A particle in an octomino

· · · A B C D
E F G H · · ·

A to H are unit squares. Bound the lowest eigenvalue λ of the continuum −∇² in the lettered region, with ψ = 0 on its walls. Is the five-point finite-difference eigenvalue a bound here?

Bounds are rounded outwards (lower ones down, upper ones up). Gaps and percentages come from the printed bounds.

Enlarging the region lowers λ, so the enclosing 7×2 box gives λ ≥ π²(1/49 + 1/4) ≥ 2.668. Rounding it into a disc of the same area 8 also lowers it (Faber–Krahn), so λ ≥ 2.4048²π/8 ≥ 2.271. Along a wall-to-wall chord of length ℓ, the kinetic energy is at least π²/ℓ² per unit probability. Summed over the axis-parallel chords through a point, 1/ℓ² is 1/16 + 1/4 = 5/16 in A and H; 1/16 + 1 = 17/16 in B, C, D, E, F and G. So λ ≥ 5π²/16 ≥ 3.084.

The inscribed 4×1 rectangle ABCD gives λ ≤ 17π²/16 ≤ 10.49. A better trial state mixes the normalized ground states of three rectangles, each extended by zero: u₁ on ABCD (4×1, level 10.49), u₂ on EFGH (4×1, level 10.49) and u₃ on AH (1×2, level 12.34). Where they overlap, (∫uᵢuⱼ, ∫∇uᵢ·∇uⱼ) is (0.144, 0.445) for u₁u₃ and u₂u₃. These are rounded to the safe side, and ψ = 10u₁ + 10u₂ + 7u₃ has ∫ψ² ≥ 289.32 and ∫|∇ψ|² ≤ 2827.26, so λ ≤ 9.773.

Hersch's method gives each shared edge its own number p, and adds p∫ψ² over that edge to the energy on one side and −p∫ψ² on the other, which changes nothing in total. Each square then separates into intervals with these Robin coefficients at their ends (∞ at walls), and λ is at least the lowest square's level. The table gives each interval's two coefficients and its ground state, with rounded constants and coordinates measured within the square, and adds up the exact levels, each rounded down.

square | x ends: ground state | y ends: ground state | level ≥
A | (∞, 1.6): sin(2.20x) | (0, ∞): cos(πy/2) | 4.83 + 2.46 = 7.29
B | (−1.6, 1.6): exp(−1.6x) | (∞, ∞): sin(πy) | −2.56 + 9.86 = 7.30
C | (−1.6, 1.7): sinh(1.60(1−x) + 1.7) | (∞, ∞): sin(πy) | −2.55 + 9.86 = 7.31
D | (−1.7, ∞): sinh(1.55(1−x)) | (∞, ∞): sin(πy) | −2.42 + 9.86 = 7.44
E | (∞, −1.7): sinh(1.55x) | (∞, ∞): sin(πy) | −2.42 + 9.86 = 7.44
F | (1.7, −1.6): sinh(1.60x + 1.7) | (∞, ∞): sin(πy) | −2.55 + 9.86 = 7.31
G | (1.6, −1.6): exp(1.6x) | (∞, ∞): sin(πy) | −2.56 + 9.86 = 7.30
H | (1.6, ∞): sin(2.20(1−x)) | (∞, 0): sin(πy/2) | 4.83 + 2.46 = 7.29

Hence λ ≥ 7.29, set by A and H. Subdividing tightens this. Each row below uses the optimal p on its grid for the lower bound, and Rayleigh–Ritz with piecewise biquadratic functions for the upper one. Graded parts grow as 1:3:5:… from both ends.

parts per side | numbers p | functions | lower | upper | gap/upper | time
1 | 7 | 15 | 7.30 | 8.78 | 17% | 7 ms
2 equal | 46 | 93 | 7.82 | 8.64 | 9.5% | 10 ms
4 equal | 220 | 441 | 8.18 | 8.56 | 4.4% | 30 ms
8 equal | 952 | 1905 | 8.37 | 8.54 | 2.0% | 90 ms
8 graded | 952 | 1905 | 8.435 | 8.519 | 0.99% | 90 ms
16 graded | 3952 | 7905 | 8.492 | 8.517 | 0.29% | 0.4 s

The certificate's 7.29 closes 77% of the gap between the chords' 3.084 and the upper bound 8.517.

On a box, the five-point Laplacian always underestimates λ. On this region it gives, in floating point:

spacing | inner points | eigenvalue | verdict
1/2 | 15 | 8.154 | too low
1/3 | 46 | 8.576 | too high
1/4 | 93 | 8.641 | too high
1/6 | 235 | 8.637 | too high
1/8 | 441 | 8.615 | too high
1/12 | 1045 | 8.584 | too high
1/16 | 1905 | 8.566 | too high
1/24 | 4393 | 8.547 | too high

It errs on both sides, so it is no bound of either kind.